Contact forces on a line: energy bounds for ABC with masses 1 : 4 : 2

Particles on a continuous line, at zero total momentum, have H = Σpᵢ²/2mᵢ − Σgᵢⱼ δ(xᵢ − xⱼ), with ħ = 1, masses m_A = 1, m_B = 4 and m_C = 2, and couplings g_AC = 0, g_BC = 4 and g_AB = 1, 2 or 5. Bound the bottom E of the spectrum of ABC, and test its stability.

Bounds given as decimals are rounded outwards (lower ones down, upper ones up), and decimal values of ε down. Percentages come from the printed numbers.

Pairs. If the kinetic energy is shared out as Σaᵢⱼpᵢⱼ², with pᵢⱼ conjugate to xᵢ − xⱼ, each attractive pair contributes at least −g²/4a. With μ the reduced mass, the naive a = 1/(4μ) drops the pairs' overall motion, and Hall and Post's a = (mᵢ + mⱼ)/(2μΣm) does not. Their optimized version also mixes spectators' momenta into each pᵢⱼ (particles are numbered alphabetically). Percentages are gaps to the best upper bound, relative to its size.
For g_AB = 1, the attractive pairs AB and BC get a = (5/16, 3/16) and E ≥ −4/5 − 64/3 = −332/15 (100%), or a = (25/56, 9/28) and E ≥ −14/25 − 112/9 ≥ −13.01 (17%). With p₁₂ = (p₁ − p₂)/2 − (746/1517)p₃ and p₂₃ = (p₂ − p₃)/2 + (7/39)p₁, the shares can be a = (0.5860, 0.3749), rounded down, and E ≥ −11.10 (0.11%).
For g_AB = 2, the attractive pairs AB and BC get a = (5/16, 3/16) and E ≥ −16/5 − 64/3 = −368/15 (99%), or a = (25/56, 9/28) and E ≥ −56/25 − 112/9 ≥ −14.69 (19%). With p₁₂ = (p₁ − p₂)/2 − (41/87)p₃ and p₂₃ = (p₂ − p₃)/2 + (11/52)p₁, the shares can be a = (0.5929, 0.3745), rounded down, and E ≥ −12.37 (0.30%).
For g_AB = 5, the attractive pairs AB and BC get a = (5/16, 3/16) and E ≥ −20 − 64/3 = −124/3 (98%), or a = (25/56, 9/28) and E ≥ −14 − 112/9 = −238/9 (27%). With p₁₂ = (p₁ − p₂)/2 − (57/142)p₃ and p₂₃ = (p₂ − p₃)/2 + (13/40)p₁, the shares can be a = (0.6135, 0.3690), rounded down, and E ≥ −21.03 (0.72%).

Orderings. Cut space into the orderings of the particles, and split each contact's g into shares y and y′ for the two orderings that meet there. In one ordering, give the particles numbers u that step up by y from left to right. Completing the squares |∂ᵢΨ + 2mᵢuᵢΨ|², with Σmu shifted to 0, absorbs those shares and leaves the energy ε = −2[Σmu² − (Σmu)²/Σm], so E ≥ min ε. One choice is y = g/2. Another is Barta's, 2mᵢuᵢ = −∂ᵢ ln ψ for ψ = exp(−Σκᵢⱼ|xᵢ − xⱼ|) with κ = μg, and then ε is ψ's local energy. Mirror images are counted together.
For g_AB = 1, κ = 4/5 (AB), 0 (AC) and 16/3 (BC).
ordering | ε for y = g/2 | 2mu from ψ | its ε
ABC | −13 | −4/5, −68/15, 16/3 | −10
ACB | −96/7 | −4/5, −16/3, 92/15 | −182/15
BAC | −6/7 | −92/15, 4/5, 16/3 | −182/15
Halving is limited by ACB, where u = (0, 0, 2) and E ≥ −2[16 − 8²/7] = −96/7 (24%). Barta's choice is limited by ACB, and gives E ≥ −182/15 (9.4%).
For g_AB = 2, κ = 8/5 (AB), 0 (AC) and 16/3 (BC).
ordering | ε for y = g/2 | 2mu from ψ | its ε
ABC | −108/7 | −8/5, −56/15, 16/3 | −152/15
ACB | −96/7 | −8/5, −16/3, 104/15 | −72/5
BAC | −24/7 | −104/15, 8/5, 16/3 | −72/5
Halving is limited by ABC, where u = (0, 1, 3) and E ≥ −2[22 − 10²/7] = −108/7 (25%). Barta's choice is limited by ACB, and gives E ≥ −72/5 (17%).
For g_AB = 5, κ = 4 (AB), 0 (AC) and 16/3 (BC).
ordering | ε for y = g/2 | 2mu from ψ | its ε
ABC | −195/7 | −4, −4/3, 16/3 | −46/3
ACB | −96/7 | −4, −16/3, 28/3 | −26
BAC | −150/7 | −28/3, 4, 16/3 | −26
Halving is limited by ABC, where u = (0, 5/2, 9/2) and E ≥ −2[131/2 − 19²/7] = −195/7 (33%). Barta's choice is limited by ACB, and gives E ≥ −26 (25%).

Best shares. Maximizing min ε, with y + y′ ≥ g at each contact, is a convex problem, whose solution is rounded here. The last column compares its multipliers with the orderings' probabilities in the best one-term trial state, each rounded so that they add up to 1. For g_AB = 1:
ordering | y | ε | probability
ABC | −0.141, 1.996 | −11.10 | 0.474 / 0.486
ACB | −0.863, 2.004 | −11.10 | 0.453 / 0.445
BAC | 1.141, 0.863 | −11.10 | 0.073 / 0.069
So E ≥ −11.10, and with six decimals in y, E ≥ −11.0941 (0.053%, 0.05 s).
For g_AB = 2:
ordering | y | ε | probability
ABC | 0.423, 1.971 | −12.36 | 0.454 / 0.479
ACB | −0.452, 2.029 | −12.37 | 0.415 / 0.400
BAC | 1.577, 0.452 | −12.37 | 0.131 / 0.121
So E ≥ −12.37, and with six decimals in y, E ≥ −12.365 (0.26%, 0.01 s).
For g_AB = 5:
ordering | y | ε | probability
ABC | 2.15, 1.75 | −20.98 | 0.434 / 0.479
ACB | 0.6, 2.25 | −21.06 | 0.323 / 0.298
BAC | 2.85, −0.6 | −21.06 | 0.243 / 0.223
So E ≥ −21.06, and with six decimals in y, E ≥ −21.03 (0.72%, 0.01 s).

Upper bounds. The state exp(−Σ c × gap between neighbours) is continuous if each rate c depends only on the two groups that the gap separates, and an ordering then has weight Π1/c, as does its mirror image.
For g_AB = 1, ψ has c = 4/5 (A|BC), 92/15 (B|AC) and 16/3 (C|AB), and the weighted mean of its ε gives E ≤ −166/15. Rates (0.85, 6, 5.5) give −11.0830, and a sum of six such terms gives −11.0882 (0.7 s).
For g_AB = 2, ψ has c = 8/5 (A|BC), 104/15 (B|AC) and 16/3 (C|AB), and the weighted mean of its ε gives E ≤ −184/15. Rates (1.7, 6.7, 5.6) give −12.311, and a sum of six such terms gives −12.333 (0.9 s).
For g_AB = 5, ψ has c = 4 (A|BC), 28/3 (B|AC) and 16/3 (C|AB), and the weighted mean of its ε gives E ≤ −62/3. Rates (4.2, 9, 5.6) give −20.79, and a sum of six such terms gives −20.88 (0.7 s).

Result. The same method bounds the fragments, whose energies are the break-up thresholds. For g_AB = 1, −11.0941 ≤ E ≤ −11.0882. The thresholds obey E(BC) ≥ −32/3, E(AB) ≥ −2/5 and E(AC) ≥ 0, so ABC is stable by at least 0.42. For g_AB = 2, −12.365 ≤ E ≤ −12.333. The thresholds obey E(BC) ≥ −32/3, E(AB) ≥ −8/5 and E(AC) ≥ 0, so ABC is stable by at least 1.6. For g_AB = 5, −21.03 ≤ E ≤ −20.88. The thresholds obey E(BC) ≥ −32/3, E(AB) ≥ −10 and E(AC) ≥ 0, so ABC is stable by at least 10.